The Neumann gap of a polyomino of 19 squares

· · · A · · · ·
· · · B C · · ·
· D E F G H I J
· K L · M N · O
P Q R · · S · ·

With ∂ψ/∂n = 0 on the boundary of these 19 unit squares, the continuum −∇² has λ₁ = 0. Bound λ₂. Where does the comparison with a graph lose?

Bounds are rounded outwards (lower ones down, upper ones up). Widths come from the printed bounds.

Let m be the mean of ψ on a square. Over adjacent pairs, Σ(m − m′)² ≤ ∫|∇ψ|², and the variance within the squares is at most ∫|∇ψ|²/π². Adding the variances between and within them gives 1/λ₂ ≤ 1/a + 1/π², where a is the gap of the squares' graph Laplacian.

Dropping CG, KL, MN and QR leaves a tree. Join every pair of squares by its path. By Cauchy–Schwarz, 19/a is at most the largest total length of the paths through one link.

link | smaller side | sizes | each side's summed distances to it | total length
FG | GHIJMNOS | 8, 11 | 16, 25 | 8×11 + 11×16 + 8×25 = 464
EF | DEKLPQR | 7, 12 | 13, 29 | 7×12 + 12×13 + 7×29 = 443
GH | HIJNOS | 6, 13 | 9, 37 | 6×13 + 13×9 + 6×37 = 417
DE | DKPQ | 4, 15 | 6, 44 | 4×15 + 15×6 + 4×44 = 326
DK | KPQ | 3, 16 | 3, 59 | 3×16 + 16×3 + 3×59 = 273
HI | IJO | 3, 16 | 3, 53 | 3×16 + 16×3 + 3×53 = 255
BF | ABC | 3, 16 | 2, 44 | 3×16 + 16×2 + 3×44 = 212
KQ | PQ | 2, 17 | 1, 75 | 2×17 + 17×1 + 2×75 = 201
IJ | JO | 2, 17 | 1, 69 | 2×17 + 17×1 + 2×69 = 189
HN | NS | 2, 17 | 1, 56 | 2×17 + 17×1 + 2×56 = 163
EL | LR | 2, 17 | 1, 51 | 2×17 + 17×1 + 2×51 = 153
PQ | P | 1, 18 | 0, 92 | 18 + 92 = 110
JO | O | 1, 18 | 0, 86 | 18 + 86 = 104
NS | S | 1, 18 | 0, 73 | 18 + 73 = 91
LR | R | 1, 18 | 0, 68 | 18 + 68 = 86
AB | A | 1, 18 | 0, 61 | 18 + 61 = 79
BC | C | 1, 18 | 0, 61 | 18 + 61 = 79
GM | M | 1, 18 | 0, 51 | 18 + 51 = 69

So a ≥ 19/464 and λ₂ ≥ 0.0407. The full Laplacian has the diagonal (1, 3, 2, 2, 3, 3, 4, 3, 2, 2, 3, 3, 2, 3, 1, 1, 3, 2, 1). With 0.0833 taken off it, the pivots are 0.917, 1.83, 1.37, 1.92, 2.39, 1.73, 2.05, 2.43, 1.51, 1.25, 2.23, 1.56, 1.24, 0.938, −0.021, 0.917, 1.84, 2.00, 0.0012. Only O's is negative, so a > 0.0833 and λ₂ ≥ 0.0826. From above, try a bilinear ψ with these corner values:

  ·   ·   ·   2   1   ·   ·   ·   ·
  ·   ·   ·   1   2   3   ·   ·   ·
  · −16 −13  −4   2   7  16  20  23
  · −17 −15  −9   5  10  14  22  23
−22 −20 −18 −17   9  11  12  24  24
−21 −21 −20 −19   ·  12  12   ·   ·

Summed from A to S, ∫|∇ψ|² = (4 + 136 + 94 + 52 + 420 + 670 + 204 + 280 + 232 + 34 + 78 + 280 + 120 + 48 + 16 + 10 + 28 + 30 + 4)/6 = 1370/3, ∫ψ² = (82 + 64 + 484 + 8398 + 3990 + 400 + 1398 + 5104 + 11776 + 17440 + 11064 + 7966 + 2814 + 4992 + 19468 + 15880 + 14056 + 12336 + 4972)/36 = 35671/9 and ∫ψ = 0. Without its mean, ψ gives λ₂ ≤ 0.116. On triangles of diameter h, Crouzeix–Raviart elements with Liu's correction, and conforming linear ones, give these lower and upper bounds:

h | edges | lower | upper | width/upper | time
1 | 130 | 0.090 | 0.118 | 24% | 7 ms
1/2 | 488 | 0.097 | 0.109 | 11% | 10 ms
1/4 | 1888 | 0.1008 | 0.1052 | 4.2% | 30 ms
1/8 | 7424 | 0.1020 | 0.1039 | 1.8% | 0.2 s (also bounding λ₃ to λ₆)

Test each step on an accurate normalized trial state, of energy 0.1030 (uncertified). Its Σ(m − m′)² is 0.0838, which is 81% of that energy. Its means carry 99.2% of the norm, and their Rayleigh quotient on the graph is 0.0845, against a ≈ 0.0833. The largest jumps in m are 0.14 at EF, 0.12 at FG, 0.093 at GH and 0.093 at HI.